The saturation field of the spin-1 Ising–Heisenberg J₁–J₃ chain with single-ion anisotropy

Each site n ∈ ℤ has a spin Sₙ of length 1 (ħ = 1), and

H = H₀ − h Sᶻ_total, with H₀ = Σₙ [SᶻₙSᶻₙ₊₁ − 0.5 [Sₙ·Sₙ₊₃ + (Sᶻₙ)²]].

Bracket h_sat, the least h at which the polarized state is a ground state.

Bounds and percentage ranges are rounded outwards (lower ends down, upper ends up). Excesses come from the printed numbers.

The polarized state has ⟨H₀⟩ = 1 − 2 × 0.5 × 1 = 0 per site. A magnon (one spin lowered by a step) of momentum k costs h + T(k), with T(k) = −0.5 − cos 3k.

With u = cos k, h + T = h − 4u³ + 3u − 0.5. This is h − 1.5 at k = 0 and h + 0.5 at k = π. Over all k, the largest root in h occurs at k = 0. Below it a magnon lowers the energy, so h_sat ≥ h₁ = 1.5, where h + T = −4(u − 1)(u + 0.5)².

For each spin let ν = s − Sᶻ and β = S⁺/√(2s). Then, summing the quadratic form over sites, H = const + β†(h + T)β + V, with

V = Σₙ [νₙνₙ₊₁ − 0.5 νₙνₙ₊₃ + (h − 1.5) νₙ(νₙ − 1)/2].

At h = 1.5, with |A|² = A†A, β†(h + T)β = Σₙ [(1/4) |S⁺ₙ − S⁺ₙ₊₃|²]. Magnons attract through νₙνₙ₊₃, so h₁ might not suffice.

N magnons that change H₀ by E prove h_sat ≥ −E/N. A site named twice is lowered twice. On Bloch sums of the magnon pairs S₁S₁, S₁S₄, S₁S₇ and S₁S₁₀ with momentum 0, H₀ changes by [[−2, −1, 0, 0], [−1, −1.5, −1, 0], [0, −1, −1, −1], [0, 0, −1, −1]], with lowest level at most −3.0677, so h_sat ≥ 1.5338, above h₁. Each row below limits the span from the first magnon to the last, in sites, which cramps the larger N.

N | greatest span | states | momentum | mean span | h_sat ≥ | above h₁?
2 | 48 | 49 | 0 | 4.4 | 1.55669 | yes
3 | 24 | 324 | 0 | 6.6 | 1.60099 | yes
4 | 12 | 430 | 0 | 5.7 | 1.64759 | yes
5 | 8 | 378 | 0 | 6.0 | 1.57320 | yes
6 | 6 | 216 | 0 | 6.0 | 1.66666 | yes

The six magnons favour S₁S₁S₄S₄S₇S₇ (100%). A matrix-product state of bond dimension 1 has ⟨H₀⟩ ≤ −1.333333 and ⟨Sᶻ⟩ ≥ 0.333333 per site, which gives h_sat ≥ (0 + 1.333333)/(1 − 0.333333) ≥ 1.99999.

From above, H is the sum of the translates of

K = (1/3) (Sᶻ₁Sᶻ₂ + Sᶻ₂Sᶻ₃ + Sᶻ₃Sᶻ₄) − (1/2) S₁·S₄ − (1/8) [(Sᶻ₁)² + (Sᶻ₂)² + (Sᶻ₃)² + (Sᶻ₄)²] − h[(1/4) (Sᶻ₁ + Sᶻ₂ + Sᶻ₃ + Sᶻ₄)],

whose polarized state lies below all its states with 1, 2, 3 and 4 magnons beyond h ≈ 2.167, 2.667, 1.746 and 1.383 respectively (no larger number needs more than the highest of these), so h_sat ≤ 2.667. Adding to K the best terms that cancel between translates gives 2.00001.

So 1.99999 ≤ h_sat ≤ 2.00001, which exceeds h₁ by 33.3 to 33.4%. The lower bound comes from the matrix-product state, and the upper from K with the best terms added, by separate certificates that are not printed.

With coupling g on (Sᶻₙ)², and 2, 3 and 4 magnons kept within spans of only 32, 16 and 10 sites, which can understate or hide their binding:

g | h₁ | reached at | from 2 to 4 magnons | best upper bound on S₁…S₅
−0.25 | 1.75 | k = 0 | 1.7583 (N = 2) | 2.0001
−0.75 | 1.25 | k = 0 | 1.5859 (N = 4) | 2.0001
−1 | 1 | k = 0 | 1.5623 (N = 4) | 2.0001
−1.5 | 0.5 | k = 0 | 1.5405 (N = 4) | 2.0001